Stability against breakup of charges (−1, −1, −1, −1, +4) of masses (10, 10, 10, 10, 1)

Five point charges move in continuous three-dimensional space, with H = Σ pᵢ²/2mᵢ + Σᵢ<ⱼ qᵢqⱼ/rᵢⱼ and ħ = 1. Particles 1 to 5 have charges −1, −1, −1, −1, +4 and masses 10, 10, 10, 10, 1. E is the bottom of the spectrum, at zero total momentum. No exclusion principle is imposed, as if identical particles were bosons or all had different internal states. Labels such as 15 name groups of particles. Is there a bound state, and by how much?

All bounds are rounded outwards (lower ones down, upper ones up). Percentages come from the printed numbers and, except the first trial function's, are rounded down.

By the HVZ theorem the continuum starts at the lowest breakup into two fragments. A trial energy proves binding only against lower bounds on those. A fragment with no attraction counts as 0, and a pair with attraction −g/r and ν = 1/mᵢ + 1/mⱼ has −g²/(2ν). Triples are bounded below by a verified local energy (Barta) or by their pairs, and quadruples by a splitting into triples. Upper bounds come from Gaussians or from their own breakups. Rounded outwards:
15, 25, 35, 45: g = 4, ν = 1.1, energy [−7.2728, −7.2727]
125, 135, 145, 235, 245, 345: [−15.1867, −15.1663], at least 100% below its pair 15
1235, 1245, 1345, 2345: [−22.0997, −20.9740]

The breakups, up to symmetry, are:
fragments | their charges | energy
1235 + 4 | +1, −1 | [−22.0997, −20.9740]
125 + 34 | +2, −2 | [−15.1867, −15.1663]
123 + 45 | −3, +3 | [−7.2728, −7.2727]
1234 + 5 | −4, +4 | 0
The lowest is 1235 + 4. If the lowest breakup has oppositely charged fragments, their 1/r tail binds them. Here every breakup is of that type. So the system is bound whatever a trial function gives.

A first trial function is exp(−Σ aᵢⱼrᵢⱼ²), with a₁₅ = a₂₅ = a₃₅ = a₄₅ = 2.0 and the rest zero. Its kinetic energy is (3/2)Σaν ≈ (3/2)(4 × 2.0 × 1.1) ≈ 13.20. Each ⟨1/r⟩ is √(8/(πΩ)), where Ω is the pair's resistance in a network of conductances aᵢⱼ: Ω₁₂ = Ω₁₃ = Ω₁₄ = Ω₂₃ = Ω₂₄ = Ω₃₄ = 1.000, Ω₁₅ = Ω₂₅ = Ω₃₅ = Ω₄₅ = 0.5000. The potential energy is 6 × 1.596 − 16 × 2.257 ≈ −26.54. The total, about −13.34, is 40% short of −22.0997.

Sums of such Gaussians, symmetrized and with every aᵢⱼ locally optimized as a random search adds terms, under a growing cap on their widths, give in ball arithmetic the upper bounds U. Margins are relative, and rounded down.
Gaussians | U | margin below −22.0997 | below −20.9740 (no proof) | seconds
1 | −22.09 | −0.0439% | 5.32% | 0.04
4 | −24.01 | 8.64% | 14.4% | 0.2
12 | −24.14 | 9.23% | 15.0% | 1.8
35 | −24.1571 | 9.30% | 15.1% | 5.9
100 | −24.1585 | 9.31% | 15.1% | 22
300 | −24.1586 | 9.31% | 15.1% | 140

U first passes −22.0997 with four Gaussians. The system is bound, by at least 2.05. A separate splitting of H into triples gives E ≥ −27.540, so the binding energy is at most 6.57.

In the last trial state (⟨1/r⟩ is rounded so as to raise the energy, and ⟨r⟩ is uncertified):
pairs | qᵢqⱼ | ⟨1/r⟩ | ⟨r⟩ | ⟨r⟩ of the pair alone
12, 13, 14, 23, 24, 34 | +1 | 3.2864 | 0.386 | –
15, 25, 35, 45 | −4 | 4.2522 | 0.336 | 0.413